Ground-state phase diagram of the hard-core lattice gas on the ruby lattice

The infinite ruby lattice has sites (−1,−1), (2,−1), (1,1), (3,1), (−1,2), (1,3), repeated with periods (5,0) and (0,5), with metric R² = x² + xy + y². Each site has an occupation n = 0 or 1, and H = Σ V nᵢnⱼ − Σ μ nᵢ, counting each pair once, with couplings labelled by symmetry class. No two particles may form a pair of class 1.

class | R² | example | pairs per site
1 | 3 | (2,−1) to (1,1) | 1
2 | 4 | (1,1) to (3,1) | 1
4 | 9 | (−2,1) to (1,1) | 1

Bound the ground-state energy per site, E₀, for all real V₂, V₄ and μ.

With spatial averages θ = ⟨n⟩ and P = ⟨nᵢnⱼ⟩, the energy per site is E = −μθ + V₂P₂ + V₄P₄. An inequality that holds in every state of a small cluster can be averaged over all the cluster's symmetry images. That makes it a linear constraint on these moments in any configuration, periodic or not. Below, a, b, c, … are the values on a cluster's sites, in order, and brackets give the classes of their pairs.

On the pair a (1,1), b (3,1) [in class 2], L₁ = ⟨b(1−a)⟩ = θ − P₂ ≥ 0.
On (−2,1), (1,1) [in class 4], L₂ = ⟨a(1−b)⟩ = θ − P₄ ≥ 0.
On the triangle a (−2,1), b (1,1), c (−1,2) [ac, bc excluded; ab in class 4], the integer N = a+b+c has ⟨N⟩ = 3θ and ⟨N²⟩ = 3θ + 2P₄, so (N−1)(N−2) ≥ 0 gives L₃ = 1 − 3θ + P₄ ≥ 0.
On (1,1), (3,1), (1,3) [all pairs in class 2], (a+b+c−1)(a+b+c−2) ≥ 0 gives L₄ = 1 − 3θ + 3P₂ ≥ 0.
On a (2,−1), b (4,−1), c (1,1), d (3,1), e (−1,2), f (4,2), g (2,4), add these lines, whose means follow the arrows:
  a − e → 0
  −(cd + fg) − 2ab → −4P₂
  2bf + ae → 3P₄
  eg − af → 0, in a further class 7, with R² = 19
Over 50 allowed states the least sum is −1, so L₅ = 1 − 4P₂ + 3P₄ ≥ 0.
On a (3,−4), b (6,−4), c (1,−2), d (6,−2), e (2,−1), f (4,−1), g (−2,1), k (1,1), l (3,1), m (6,1), o (−1,2), p (4,2), r (−4,3), s (1,3), t (6,3), u (−1,4), v (2,4), w (−4,6), β (−2,6), γ (1,6), ζ (3,6), add:
  −3(e + f + k + l + o + p + s + u + v) → −27θ
  −2(kl + ks + ls) − 3(ac + bd + ef + gr + mt + ou + pv + wβ + γζ) → −33P₂
  3(ab + ck + dl + eo + fp + gk + lm + rw + sβ + sγ + tζ + uv) − 3(cg + dm + βγ) → 27P₄
Over 140,608 allowed states the least sum is −18, so L₆ = 6 − 9θ − 11P₂ + 9P₄ ≥ 0.

These, with the obvious P₂ ≥ 0 and P₄ ≥ 0, enclose a polytope with 10 vertices. As E is linear, its least value at a vertex bounds E₀ from below.

vertex | k with Lₖ = 0 | θ | P₂ | P₄ | E
I | 1, 2, 3 | 1/2 | 1/2 | 1/2 | (V₂ + V₄ − μ)/2
II | 3, 4 | 1/3 | 0 | 0 | −μ/3
III | 1, 2 | 0 | 0 | 0 | 0
IV | 2, 3, 4 | 1/2 | 1/6 | 1/2 | (V₂ + 3V₄ − 3μ)/6
V | 2, 4 | 1/3 | 0 | 1/3 | (V₄ − μ)/3
VI | 3, 5 | 1/3 | 1/4 | 0 | (3V₂ − 4μ)/12
VII | 1, 5 | 1/4 | 1/4 | 0 | (V₂ − μ)/4
VIII | 1, 5, 6 | 3/8 | 3/8 | 1/6 | (9V₂ + 4V₄ − 9μ)/24
IX | 3, 5, 6 | 10/27 | 1/3 | 1/9 | (9V₂ + 3V₄ − 10μ)/27
X | 1, 3, 6 | 3/7 | 3/7 | 2/7 | (3V₂ + 2V₄ − 3μ)/7

Periodic structures realize these:
I: particles only where x ≡ 2, 4 mod 5 (6-site cell).
II: particles only where y ≡ 2, 3 mod 5 (6-site cell).
III: the empty lattice.
IV: particles only where y ≡ 1, 4, 7, 8 mod 10 (12-site cell).
V: particles only where 4x − y ≡ 1, 9, 12, 13 mod 15 (18-site cell).
VI: particles only at (−1,−3), (−3,−1), (−1,−1), (1,1), (3,1), (1,3), (−3,4), (3,6), with periods (10,0), (0,10) (24-site cell).
VII: particles only at (−1,−3), (−3,−1), (−1,−1), (1,1), (3,1), (1,3), with periods (10,0), (0,10) (24-site cell).
VIII: particles only where 19x − y ≡ 1, 3, 6, 8, 12, 14, 26, 28, 32, 34, 37, 39 mod 40 (48-site cell).
IX: particles only at (−3,−6), (−1,−6), (2,−6), (4,−6), (6,−4), (8,−4), (−1,−3), (6,−2), (−3,−1), (−1,−1), (1,1), (3,1), (6,1), (8,1), (1,3), (6,3), (−3,4), (8,6), (−1,7), (4,7), with periods (15,0), (0,15) (54-site cell).

No structure was found for X, so the bounds do not meet everywhere. At μ = 3, V₂ = −2, V₄ = 2, for example, X and IX give −11/7 ≤ E₀ ≤ −14/9, a gap of 1.0% of the range of the realized vertices' energies, −14/9 to 0. A realized vertex is a ground state wherever no adjacent vertex (in brackets) is lower, for example:
III: V₂ + V₄ ≥ μ (I), μ ≤ 0 (II), V₄ ≥ μ (V), V₂ ≥ μ (VII).
IV: V₂ ≥ 0 (I), μ ≥ V₂ + 3V₄ (II), μ ≥ V₂ + V₄ (V).
V: V₄ ≤ 0 (II), μ ≥ V₄ (III), V₂ + V₄ ≥ μ (IV).
VI: V₂ ≤ 0 (II), μ ≥ 0 (VII), 9V₂ + 12V₄ ≥ 4μ (IX).
VII: μ ≥ V₂ (III), μ ≤ 0 (VI), 3V₂ + 4V₄ ≥ 3μ (VIII).
VIII: 3μ ≥ 3V₂ + 4V₄ (VII), μ ≥ 9V₂ + 12V₄ (IX), 9V₂ + 20V₄ ≥ 9μ (X).
IX: 4μ ≥ 9V₂ + 12V₄ (VI), 9V₂ + 12V₄ ≥ μ (VIII), 18V₂ + 33V₄ ≥ 11μ (X).

The last table starts from the box in which each moment has its own range, and admits the Lₖ by cluster size. It counts the region's vertices and those that a structure realizes. The searches whose results were kept took 1 s.

inequalities | vertices | realized | relative volume
none | 8 | 1 | 46.8
up to 2 sites | 5 | 1 | 15.6
up to 3 sites | 6 | 5 | 1.01
up to 7 sites | 8 | 7 | 1.0003
up to 21 sites | 10 | 9 | 1.0000